Two-electron density-matrix bounds for cyclopropanone (C₃H₄O), (12e, 12o)

The model geometry is C2v, with these bond lengths in Å: C1–O 1.19; C1–C2, C1–C3 1.46; C2–C3 1.54; C2–H1, C2–H2, C3–H3, C3–H4 1.08. Angle: H1–C2–C3 118°. Dihedrals: C1–C2–C3–H3 −108°, O–C1–C2–C3 180°. H is the Coulomb Hamiltonian of 12 electrons in the 12 natural orbitals of a ¹A₁ CASSCF/cc-pVDZ solution, with 9 inner orbitals (6 a₁, 3 b₂) kept full. This finite model is defined by its integrals in double precision, and its lower bounds say nothing about the continuum.

Orbitals (C2v labels; main atomic weights):
1 (a₁): σ(C–C, C–H); H 1s 41%, C2/C3 2s 37%
2 (b₂): σ(C–H); H 1s 44%, C2/C3 2p 28%
3 (b₁): σ(C–H); C2/C3 2p 61%, H 1s 34%
4 (a₂): σ(C–H); C2/C3 2p 51%, H 1s 49%
5 (a₁): σ(C2–C3); C2/C3 2p 90%
6 (b₁): π(C1–O); O 2p 65%, C1 2p 34%
7 (b₁): π*(C1–O); C1 2p 58%, O 2p 34%
8 (b₂): σ*(C2–C3); C2/C3 2p 61%, C2/C3 2s 30%
9 (a₁): σ*(C–H); H 1s 51%, C2/C3 2s 27%
10 (b₁): σ*(C–H); H 1s 57%, C2/C3 2p 33%
11 (b₂): σ*(C–C, C–H); H 1s 50%, C2/C3 2p 35%
12 (a₂): σ*(C–H); H 1s 50%, C2/C3 2p 46%

The determinant Φ with occupations |222222000000⟩ lies at −190.7375 hartree. E is H's lowest singlet eigenvalue, in millihartree (mEh) from there, and −E will be called the correlation energy. How closely does each positivity condition bound E, and what does it forbid?

Energy bounds are rounded outwards (lower ones down, upper ones up). The gaps and percentages that follow come from the printed numbers, and are rounded down where marked ≥.

⟨H⟩ is linear in the one- and two-electron density matrices (the moments), so its minimum under conditions that every state obeys is a lower bound, here certified in interval arithmetic. The minimizing moments are called the optimum. With annihilators a, occupations n = a†a and their total N, ⟨B†B⟩ ≥ 0 for any linear combination B of monomials aa (D), a†a† (Q) or a†a (G). For aaa (T1) or a†aa (T2), the three-electron terms cancel in ⟨B†B + BB†⟩ ≥ 0. The moments are spin-invariant, and obey the sum rules ⟨X(N − 12)⟩ = ⟨XS_z⟩ = 0 for X = 1 or a†a. So the 12 electrons form 21 singlet and 45 triplet pairs, as do the 12 holes. The 1,431 distinct moments fill blocks of these sizes.
operators | A₁ | A₂ | B₁ | B₂
D, Q, spin 0 | 25 | 18 | 18 | 17
D, Q, spin 1 | 13 | 18 | 18 | 17
G, spin 0 | 38 | 36 | 36 | 34
G, spin 1 | 38 | 36 | 36 | 34
T1, spin 1/2 | 143 | 142 | 144 | 143
T1, spin 3/2 | 55 | 60 | 50 | 55
T2, spin 1/2 | 432 | 428 | 436 | 432
T2, spin 3/2 | 198 | 202 | 194 | 198

H couples Φ by V = 174 mEh to a function with occupations |222220200000⟩ that lies Δ = 878 above it, so those two alone reach about Δ/2 − √(V² + Δ²/4) = −33. Full CI (56,928 ¹A₁ functions) gives a state Ψ with the leading weights |222222000000⟩ 0.917, |222220200000⟩ 0.033, |222202020000⟩ 0.0069, |221122000101⟩ 0.0036, |112222001010⟩ 0.0025, |212122001100⟩ 0.0016 and occupations 1.984, 1.982, 1.981, 1.978, 1.973, 1.929, 0.071, 0.027, 0.019, 0.018, 0.018, 0.018. Ψ proves E ≤ −131.156 and is numerically exact, so a lower bound's gap to that is its own slack. Among cheaper upper bounds, CISD (190 functions) gives −122.8, CISDT (1,515 functions) gives −123.1 and CISDTQ (7,158 functions) gives −130.90.

In the ladder, Pauli caps each spin orbital at one electron. An eigenvalue is the least value of a condition's mean square over B with coefficients of norm 1, and the last column has those below −10⁻⁵ of the next two conditions, at each optimum.
conditions | E ≥ | gap | gap over −E | seconds | eigenvalues
D | −10139 | 10007.844 | 7630% | 0.8 | Q −4.9, G −29
D+Pauli | −7295 | 7163.844 | 5462% | 0.9 | Q −1.0, G −10
DQ | −2569 | 2437.844 | 1859% | 0.9 | G −4.9, T1 −0.50
DG | −151.5 | 20.344 | 16% | 1.3 | Q −0.038, T1 −0.036
DQG | −146.41 | 15.254 | 12% | 1.4 | T1 −0.0068, T2 −0.020
DQG+T1 | −135.61 | 4.454 | 3.4% | 4.3 | T2 −0.0056
DQG+T2 | −131.444 | 0.288 | 0.22% | 38 | T1 −0.00007
DQG+T1+T2 | −131.431 | 0.275 | 0.21% | 43 | –

D alone lets orbital 2 [σ(C–H)] hold 5.44 electrons, and Pauli closes 28% of the D gap.

The D+Pauli optimum violates Q, for example on orbital 5 [σ(C2–C3)]. For B = a†₅↑a†₅↓, B†B = (1−n₅↑)(1−n₅↓) = 1 − n₅↑ − n₅↓ + n₅↑n₅↓ has the mean 0.009 in Ψ, but −0.979 in that optimum. In all, Q closes 66% of the D+Pauli gap. Imposing this inequality alone gives E ≥ −7149, or 3.1% of the gain from Q.

The DQ optimum violates G, for example on orbitals 9, 10 [σ*(C–H)]. For B = a†₉↑a₁₀↑, B†B = (1−n₉↑)n₁₀↑ = n₁₀↑ − n₉↑n₁₀↑ has the mean 0.009 in Ψ, but −1.454 in that optimum. In all, G closes 99.4% of the DQ gap. Imposing this inequality alone gains next to nothing. All of G on these 2 orbitals gains next to nothing.

The DG optimum violates Q, for example on orbitals 3 [σ(C–H)], 6 [π(C1–O)] and 7 [π*(C1–O)]. Take B₁ = a†₇↑a†₇↓, B₂ = a†₆↑a†₆↓ and B₃ = a†₃↑a†₃↓.
rounded mean of | Ψ | DG
B₁†B₁ = (1−n₇↑)(1−n₇↓) = 1 − n₇↑ − n₇↓ + n₇↑n₇↓ | 0.964 | 0.960
B₂†B₂ = (1−n₆↑)(1−n₆↓) = 1 − n₆↑ − n₆↓ + n₆↑n₆↓ | 0.035 | 0.034
B₃†B₃ = (1−n₃↑)(1−n₃↓) = 1 − n₃↑ − n₃↓ + n₃↑n₃↓ | 0.002 | 0.003
B₁†B₂ = a₇↓a₇↑a†₆↑a†₆↓ = a†₆↑a†₆↓a₇↓a₇↑ | −0.183 | −0.185
B₁†B₃ = a₇↓a₇↑a†₃↑a†₃↓ = a†₃↑a†₃↓a₇↓a₇↑ | −0.007 | −0.055
B₂†B₃ = a₆↓a₆↑a†₃↑a†₃↓ = a†₃↑a†₃↓a₆↓a₆↑ | 0.001 | 0.002
For B = B₁ + 3B₂ + 3B₃, the last column gives ⟨B†B⟩ = 0.960 + 9×0.034 + 9×0.003 − 6×0.185 − 6×0.055 + 18×0.002 = −0.111, against 0.175 in Ψ. In all, Q closes 25% of the DG gap. Imposing this 3×3 block alone gives E ≥ −151.12, or 7.5% of the gain from Q. All of Q on these 3 orbitals gives E ≥ −150.56, or 18% of that gain.

The DQG optimum violates T1, for example on orbitals 6 [π(C1–O)], 7 [π*(C1–O)] and 9 [σ*(C–H)]. Take B₁ = a₉↑a₇↓a₇↑ and B₂ = a₉↑a₆↓a₆↑ (braces are anticommutators).
rounded mean of | Ψ | DQG
{B₁†, B₁} = n₇↑n₇↓n₉↑ + (1−n₇↑)(1−n₇↓)(1−n₉↑) = 1 − n₇↑ − n₇↓ − n₉↑ + n₇↑n₇↓ + n₇↑n₉↑ + n₇↓n₉↑ | 0.955 | 0.967
{B₂†, B₂} = n₆↑n₆↓n₉↑ + (1−n₆↑)(1−n₆↓)(1−n₉↑) | 0.044 | 0.032
{B₁†, B₂} = [n₉↑ + (1−n₉↑)]a†₇↑a†₇↓a₆↓a₆↑ = a†₇↑a†₇↓a₆↓a₆↑ | −0.183 | −0.184
In the last column the cross term's size exceeds the Cauchy–Schwarz limit √(0.967×0.032) = 0.176. For B = B₁ + 5B₂, ⟨B†B + BB†⟩ = 0.967 + 25×0.032 − 10×0.184 = −0.073, against 0.225 in Ψ. In all, T1 closes 71% of the DQG gap. Imposing this 2×2 block alone gains next to nothing. All of T1 on these 3 orbitals gains next to nothing.

The DQG optimum violates T2, for example on orbitals 6 [π(C1–O)], 7 [π*(C1–O)] and 9 [σ*(C–H)]. Take B₁ = a†₆↓a₉↑a₇↑ and B₂ = a†₇↓a₉↑a₆↑.
rounded mean of | Ψ | DQG
{B₁†, B₁} = (1−n₆↓)n₇↑n₉↑ + n₆↓(1−n₇↑)(1−n₉↑) = n₆↓ − n₆↓n₇↑ − n₆↓n₉↑ + n₇↑n₉↑ | 0.955 | 0.967
{B₂†, B₂} = n₆↑(1−n₇↓)n₉↑ + (1−n₆↑)n₇↓(1−n₉↑) | 0.044 | 0.032
{B₁†, B₂} = −[n₉↑ + (1−n₉↑)]a†₇↑a†₇↓a₆↓a₆↑ = −a†₇↑a†₇↓a₆↓a₆↑ | 0.183 | 0.184
In the last column the cross term's size exceeds the Cauchy–Schwarz limit √(0.967×0.032) = 0.176. For B = B₁ − 5B₂, ⟨B†B + BB†⟩ = 0.967 + 25×0.032 − 10×0.184 = −0.073, against 0.225 in Ψ. In all, T2 closes 98% of the DQG gap. Imposing this 2×2 block alone gains next to nothing. All of T2 on these 3 orbitals gains next to nothing.

The DQG+T1 optimum violates T2, for example on orbitals 6 [π(C1–O)], 7 [π*(C1–O)] and 9, 10 [σ*(C–H)]. Take B₁ = a†₉↓a₁₀↑a₉↑, B₂ = a†₆↓a₇↑a₆↑ and B₃ = a†₆↓a₁₀↑a₆↑, with {B₁†, B₂} = 0.
rounded mean of | Ψ | DQG+T1
{B₁†, B₁} = n₉↑(1−n₉↓)n₁₀↑ + (1−n₉↑)n₉↓(1−n₁₀↑) = n₉↓ − n₉↑n₉↓ + n₉↑n₁₀↑ − n₉↓n₁₀↑ | 0.005202 | 0.004670
{B₂†, B₂} = n₆↑(1−n₆↓)n₇↑ + (1−n₆↑)n₆↓(1−n₇↑) | 0.000331 | 0.000660
{B₃†, B₃} = n₆↑(1−n₆↓)n₁₀↑ + (1−n₆↑)n₆↓(1−n₁₀↑) | 0.000345 | 0.000082
{B₁†, B₃} = [n₁₀↑ + (1−n₁₀↑)]a†₆↓a†₉↑a₉↓a₆↑ = a†₆↓a†₉↑a₉↓a₆↑ | −0.000011 | −0.000307
{B₂†, B₃} = [n₆↑(1−n₆↓) − (1−n₆↑)n₆↓]a†₇↑a₁₀↑ = (n₆↑ − n₆↓)a†₇↑a₁₀↑ | −0.000132 | −0.000236
For B = B₁ + 3B₂ + 10B₃, the last column gives ⟨B†B + BB†⟩ = 0.004670 + 9×0.000660 + 100×0.000082 − 20×0.000307 − 60×0.000236 = −0.001490, against 0.034541 in Ψ. In all, T2 closes 94% of the DQG+T1 gap. Imposing this 3×3 block alone gains next to nothing. All of T2 on these 4 orbitals gains next to nothing.

The optima's moments, here and above, are uncertified. In this selection, n with no arrow counts both spins.
rounded mean of | Ψ | DQG+T1+T2 | DQG+T1 | DQG | DQ
n₁ | 1.984 | 1.983 | 1.983 | 1.980 | 1.000
n₂ | 1.982 | 1.982 | 1.981 | 1.978 | 1.000
n₃ | 1.981 | 1.981 | 1.980 | 1.979 | 1.000
n₄ | 1.978 | 1.978 | 1.976 | 1.975 | 1.000
n₅ | 1.973 | 1.973 | 1.971 | 1.968 | 1.000
n₆ | 1.929 | 1.929 | 1.928 | 1.928 | 1.000
n₇ | 0.071 | 0.072 | 0.074 | 0.073 | 1.000
n₈ | 0.027 | 0.028 | 0.029 | 0.031 | 1.000
n₉ | 0.019 | 0.019 | 0.020 | 0.022 | 1.000
n₁₀ | 0.018 | 0.018 | 0.020 | 0.023 | 1.000
n₁₁ | 0.018 | 0.018 | 0.019 | 0.022 | 1.000
n₁₂ | 0.018 | 0.018 | 0.018 | 0.021 | 1.000
a†₇↑a†₇↓a₆↓a₆↑ | −0.183 | −0.183 | −0.184 | −0.184 | 0.001
a†₈↑a†₈↓a₅↓a₅↑ | −0.085 | −0.085 | −0.086 | −0.090 | −0.010
a†₁₂↑a†₁₂↓a₄↓a₄↑ | −0.034 | −0.035 | −0.037 | −0.039 | −0.080

So −131.431 ≤ E ≤ −131.156. CISD provably holds at least 122.8/146.41 ≥ 83.8% of the correlation energy by DQG, and 122.8/131.431 ≥ 93.4% by DQG+T1+T2.